Weighted clusters for the mixed-field Ising antiferromagnet on the Shastry–Sutherland lattice with the diagonals of its squares, J = (1, 1, 1), g = 6, h = 3.5

Spins 1/2 with Pauli matrices X, Y, Z sit on the infinite Shastry–Sutherland lattice with the diagonals of its squares. Its 2D cell has four sites (A1 to A4), and A3(0,−1) is A3 shifted by (0,−1) cells. Each cell's 14 bonds form three symmetry classes:
class 1, J₁ = 1: A1–A3, A1–A3(0,−1), A1–A4, A1–A4(−1,0), A2–A3, A2–A3(1,0), A2–A4, A2–A4(0,1) (making a connected net)
class 2, J₂ = 1: A1–A2(−1,0), A3–A4(0,1) (making dimers)
class 3, J₃ = 1: A1–A2, A1–A2(−1,−1), A3–A4, A3–A4(−1,1) (diagonals, making chains)
H = Σ J ZᵢZⱼ − h Σ Xᵢ − g Σ Zᵢ counts each bond once, with g = 6 and h = 3.5. Bound the ground-state energy per site, e.

Bounds are rounded outwards (lower ones down, upper ones up). Unless stated otherwise, gaps and percentages come from the printed numbers.

Let z₁, z₂, z₃ be the means of ⟨ZZ⟩ over each class, x that of ⟨X⟩ over the sites and m that of ⟨Z⟩ over the sites. Then e = 2z₁ + 0.5 z₂ + z₃ − 3.5 x − 6m. A site's X term anticommutes with its half of its bonds plus its Z term, of norm 9.5. Their squares add, so e ≥ −√(3.5² + 9.5²) ≥ −10.1243.

Any state bounds e from above. These repeat a unit along the given cell vectors, perhaps with commuting or disjoint gates on top, so that interval arithmetic can evaluate them on the infinite lattice.
optimized unit | repeated by | e ≤
four unentangled spins | (1,0) (0,1) | −5.1652
four spins with 14 commuting gates exp(−iθSᶻSᶻ), one a bond, in local axes | (1,0) (0,1) | −5.2480
one 16-site cluster | (2,0) (1,−2) | −5.2269
one 16-site cluster joined by four 4-site gates | (2,−2) (1,1) | −5.2485

For Anderson's cluster bound, spread one cell's total couplings, 8 for z₁, 2 for z₂, 4 for z₃, −14 for x and −24 for m, over the matching terms in a cluster, to make an operator W. Averaged over its symmetry copies, ⟨W⟩ = 4e in the ground state, so e ≥ λ/4 for its lowest eigenvalue λ. The weights can be tuned, and other terms added with weights that cancel over equivalent places, since neither changes that average. These are four of 34 clusters tried with tuned weights, each the best trade-off of bound and simplicity in its size range, except III, picked as a weaker contrast:
I, a class-3 bond with four of its ten neighbours: A1, A2, A3, A4, A3(0,−1), A4(0,1)
II, A1 with its seven neighbours: A1, A2(−1,0), A3, A4(−1,0), A4, A3(0,−1), A2, A2(−1,−1)
III, a class-2 bond with six of its ten neighbours: A1, A2(−1,0), A3, A4(−1,0), A4, A3(−1,0), A3(0,−1), A4(−1,1)
IV, A1 with its seven neighbours and three further sites: A1, A2(−1,0), A4, A3(0,−1), A2(0,−1), A3, A4(−1,0), A2, A2(−1,−1), A4(0,−1), A3(1,−1)

The table has certified lower bounds on e, with the number of free weights in brackets. The gap is from a row's best bound to the best trial state's energy, relative to that energy's magnitude, 5.2485.
cluster | sites | bonds by class | equal weights | tuned weights | added pair terms | added three-site terms | gap | seconds
I | 6 | 6+2+2 | −5.5001 | −5.3164 (7) | −5.2983 (19) | −5.2982 (37) | 0.95% | 0.4
II | 8 | 10+2+4 | −5.5785 | −5.2748 (14) | −5.2667 (49) | −5.2665 (185) | 0.34% | 10
III | 8 | 8+3+4 | −5.4234 | −5.3153 (6) | −5.3142 (14) | −5.3140 (24) | 1.2% | 0.6
IV | 11 | 14+2+6 | −5.6311 | −5.2695 (21) | −5.2605 (108) | not run | 0.23% | 22
On IV, tuned weights close 95% of the gap from −5.6311 and added pair terms 2.4%.

Number the sites of I from 1 to 6. Each row's terms share its weight evenly.
for | terms | equal weight | mean in a ground state of that W | tuned weight
z₁ | 1–3, 2–4 | 8/3 | 0.044 | 3.4
z₁ | 1–4, 2–3 | 8/3 | 0.065 | 3.8
z₁ | 1–5, 2–6 | 8/3 | 0.188 | 0.8
z₂ | 3–6, 4–5 | 2 | 0.286 | 2
z₃ | 1–2 | 2 | −0.113 | 1.2
z₃ | 3–4 | 2 | 0.017 | 2.8
x | 1, 2 | −14/3 | 0.881 | −3.5
x | 3, 4 | −14/3 | 0.854 | −10.3
x | 5, 6 | −14/3 | 0.623 | −0.2
m | 1, 2 | −8 | 0.326 | −7.8
m | 3, 4 | −8 | 0.425 | −14.5
m | 5, 6 | −8 | 0.770 | −1.7
Equal weights let m be 0.326 on site 1 but 0.770 on the equivalent site 5. Tuning gives these two terms the weights −3.9 and −0.85, and both means become 0.498 in a mixture of the tuned W's lowest states. With these rounded weights, interval Cholesky factorization proves W ≥ −21.2664, so e ≥ −5.3166. The table's −5.3164 comes from a separate certificate, with the weights tuned to seven decimals.

That optimum still tells apart operators that the lattice makes equivalent. Added terms equalize the sets (a) and (b) in turn, each the best of up to four tried, using four of the twelve further free weights.
set | added terms | mean just before its turn | weight
(a) | Y₁Y₃, Y₂Y₄ | 0.120 | 0.08
(a) | Y₁Y₄, Y₂Y₃ | 0.139 | 2.97
(a) | Y₁Y₅, Y₂Y₆ | 0.091 | −3.05
(b) | X₁X₃, X₂X₄ | 0.685 | −0.26
(b) | X₁X₄, X₂X₃ | 0.691 | 3.15
(b) | X₁X₅, X₂X₆ | 0.679 | −2.89
The twelve earlier weights are now 4.1, 5.85, −1.95, 2, 1.84, 2.16, −5.78, −9.06, 0.84, −9.93, −12.91, −1.16. With this rounding, W ≥ −21.1990, so e ≥ −5.2998, a gain of 0.0168. With unrounded weights, the two steps bring 71% and 29% of the gain. The table's −5.2983 comes from a separate certificate, with all 19 free weights tuned to seven decimals.

The best lower bound is the table's entry for IV with added pair terms, whose certificate isn't printed. So −5.2605 ≤ e ≤ −5.2485, which is 0.0833 to 0.0953 below the unentangled state's −5.1652. Diagonalizing 16 sites with periods (2,0) (0,2) gives an uncertified −5.2569.
uncertified mean | optimum of cluster IV | best trial state | difference × coefficient in e
z₁ | 0.2116 | 0.2215 | 0.0198
z₂ | 0.2002 | 0.2280 | 0.0139
z₃ | 0.2026 | 0.2154 | 0.0128
x | 0.8341 | 0.8366 | −0.0088
m | 0.5112 | 0.5155 | −0.0258
The last column adds up to 0.0119, which differs from cluster IV's gap of 0.0120 owing to rounding.

Retuning cluster IV, without added terms, at other values of h gives these bounds, beside some of its uncertified means:
h | e ≥ | x
0.5 | −3.0980 | 0.39
1.5 | −3.6998 | 0.71
2.5 | −4.4565 | 0.79
4.5 | −6.1176 | 0.86
5.5 | −6.9908 | 0.88
7.5 | −8.7896 | 0.91
Used as a trial state at another h, the original ground state has energy e + (−x)(h − 3.5), which can't be below that row's bound. Since e ≤ −5.2485, h = 4.5 gives x ≤ (−6.1176 + 5.2485)/(−1) ≤ 0.870 and h = 2.5 gives x ≥ (−4.4565 + 5.2485)/1 ≥ 0.792.